⁴⁶V in the f7/2–p3/2–p1/2–f5/2 shell model with a surface delta force

⁴⁶V is modelled as three protons and three neutrons outside an inert ⁴⁰Ca core, in the finite basis of the orbits 0f7/2, 1p3/2, 1p1/2 and 0f5/2 at ε = 0, 2.1, 4 and 6.5 MeV. They interact only through the surface delta force −4πA δ(Ω₁₂), with all radial integrals set to 1 and A = 0.4 MeV. Bound the ground-state energy E, the lowest of 121,440 levels.

Bounds are rounded outwards (lower ones down, upper ones up). Gaps come from the printed numbers, and each set of other percentages is rounded to sum to 100%, counting any unlisted rest.

Some diagonal elements of the interaction V, in MeV:
f7/2–f7/2, J = 0…7: −1.60, −0.84, −0.38, −0.39, −0.19, −0.38, −0.09, −0.65
f7/2–p3/2, J = 2…5: −0.55, −0.61, −0.05, −1.07 (T = 0) and −0.82, 0, −0.25, 0 (T = 1)
p3/2–p3/2, J = 0…3: −0.80, −0.48, −0.16, −0.48
Between J = 0 pairs in f7/2, p3/2, p1/2, f5/2, V ≈ [−1.60, −1.13, −0.80, −1.39; −1.13, −0.80, −0.57, −0.98; −0.80, −0.57, −0.40, −0.69; −1.39, −0.98, −0.69, −1.20].

Average over all determinants of protons (f7/2)³, neutrons (f7/2)³. Pair counts times means of the unrounded V, isospin 0 then 1, are 5.0625·(−0.533) + 9.9375·(−0.229) for f7/2–f7/2. With Σε = 0, this centroid gives E ≤ −4.97.

H is the sum over 15 pairs of V + (ε₁ + ε₂)/5, whose lowest eigenvalues, with their (J, T), are at least −3.156 (0, 1), −2.998 (1, 0), −2.011 (3, 0) and −1.807 (2, 1). So E ≥ 15·(−3.156) ≥ −47.34. By Yang's bound one pair state holds at most 6·36/(2·40) = 27/10 pairs, so filling the multiplets gives E ≥ (81/10)·(−3.156) + (69/10)·(−2.998) ≥ −46.25.

Minimizing ⟨H⟩ over two-body density matrices that obey necessary conditions gives a lower bound. Coupled to good angular momentum, the matrix has 195 entries. D, Q and G require ⟨O†O⟩ ≥ 0 for O = aa, a†a† and a†a, and T1 and T2 require ⟨O†O + OO†⟩ ≥ 0 for a†a†a† and a†a†a, in blocks labelled by the rank and isospin of O. Where a row's optimum clearly violates a block not yet imposed, one is named.
conditions | blocks, largest size | E ≥ | gap | violated eigenvalue | time
D | 14, 8 | −47.33 | 473% | G(1, 0): −0.91 | 60 ms
DQ | 28, 8 | −47.33 | 473% | G(1, 0): −0.91 | 0.2 s
DG | 30, 13 | −17.42 | 68% | T2(5/2, 1/2): −0.065 | 0.2 s
DQG | 44, 13 | −17.42 | 68% | T2(5/2, 1/2): −0.065 | 0.3 s
+T1 | 63, 61 | −17.42 | 68% | T2(5/2, 1/2): −0.065 | 2 s
+T2 | 84, 183 | −15.14 | 38% | – | 33 s
From above, Hartree–Fock (0.3 s) gives −9.68 and diagonalization (121,440 states, 15 s) gives −12.36. So −15.14 ≤ E ≤ −12.36 MeV, with the lower bound from the +T2 row, whose own certificate isn't printed. Gaps to that upper bound are shares of 7.39 MeV, the trial state's gain below the centroid.

In the trial state, the DQG certificate's squares make up its gap of 5.06 MeV (G 78%, D 22%). Of its 16 G blocks, these matter most. Listed, from unrounded values, are the lowest eigenvalue at the DQ optimum, the MeV lost if the block is dropped, its squares' value in the trial state, and the main transitions in its leading square.
block | eigenvalue | loss | value | transitions
(1, 0) | −0.91 | 3.3 | 0.12 | 54% f5/2→f5/2, 24% f7/2→f7/2, 11% f5/2→f7/2
(0, 1) | 0.18 | 2.2 | 0.85 | 38% f5/2→f5/2, 36% f7/2→f7/2, 19% p3/2→p3/2
(3, 0) | −0.91 | 1.3 | 0.48 | 33% f5/2→f5/2, 18% p1/2→f7/2, 15% f5/2→f7/2
(1, 1) | −0.15 | 0.61 | 0.46 | 51% f5/2→f7/2, 12% f7/2→f7/2, 10% p1/2→p3/2
(3, 1) | −0.15 | 0.41 | 0.97 | 30% p1/2→f7/2, 14% f5/2→f7/2, 13% f7/2→f7/2
(2, 1) | −0.12 | 0.31 | 0.48 | 22% f5/2→p1/2, 21% p3/2→f7/2, 16% f5/2→f7/2
(2, 0) | −0.72 | 0.29 | 0.25 | 32% f5/2→p3/2, 30% f5/2→f7/2, 12% f5/2→p1/2
(5, 0) | −0.91 | 0.13 | 0.21 | 52% f7/2→f7/2, 16% p3/2→f7/2, 12% f5/2→f7/2

The orbits' occupations (uncertified), and the number of pairs in the fullest J = 0 isotriplet, with I the total spin:
optimum | f7/2 | p3/2 | p1/2 | f5/2 | pairs | ⟨I²⟩
DQ | 3.64 | 1.14 | 0.40 | 0.82 | 15.00 | −276.4
DQG | 4.14 | 1.24 | 0.27 | 0.35 | 2.39 | 0.4
+T1 | 4.14 | 1.24 | 0.27 | 0.35 | 2.39 | 0.4
+T2 | 4.51 | 1.01 | 0.24 | 0.25 | 1.78 | 1.0
Hartree–Fock | 4.66 | 1.07 | 0.16 | 0.10 | 0.55 | 29.7
diagonalization | 4.74 | 0.91 | 0.18 | 0.17 | 1.83 | 0.0

The lowest level of each of these spins, with the same H, has these two lower bounds and upper bound:
I | DQG | +T2 | E ≤
0 | −17.41 | −14.82 | −12.36
1 | −17.40 | −15.13 | −11.49
2 | −17.32 | −15.02 | −11.65
3 | −17.17 | −14.84 | −11.21
4 | −16.96 | −14.58 | −10.92
5 | −16.68 | −14.25 | −10.76
6 | −16.31 | −13.83 | −10.44
These figures can't order I = 1, 2, 3, 4, 5 or 6 against I = 0.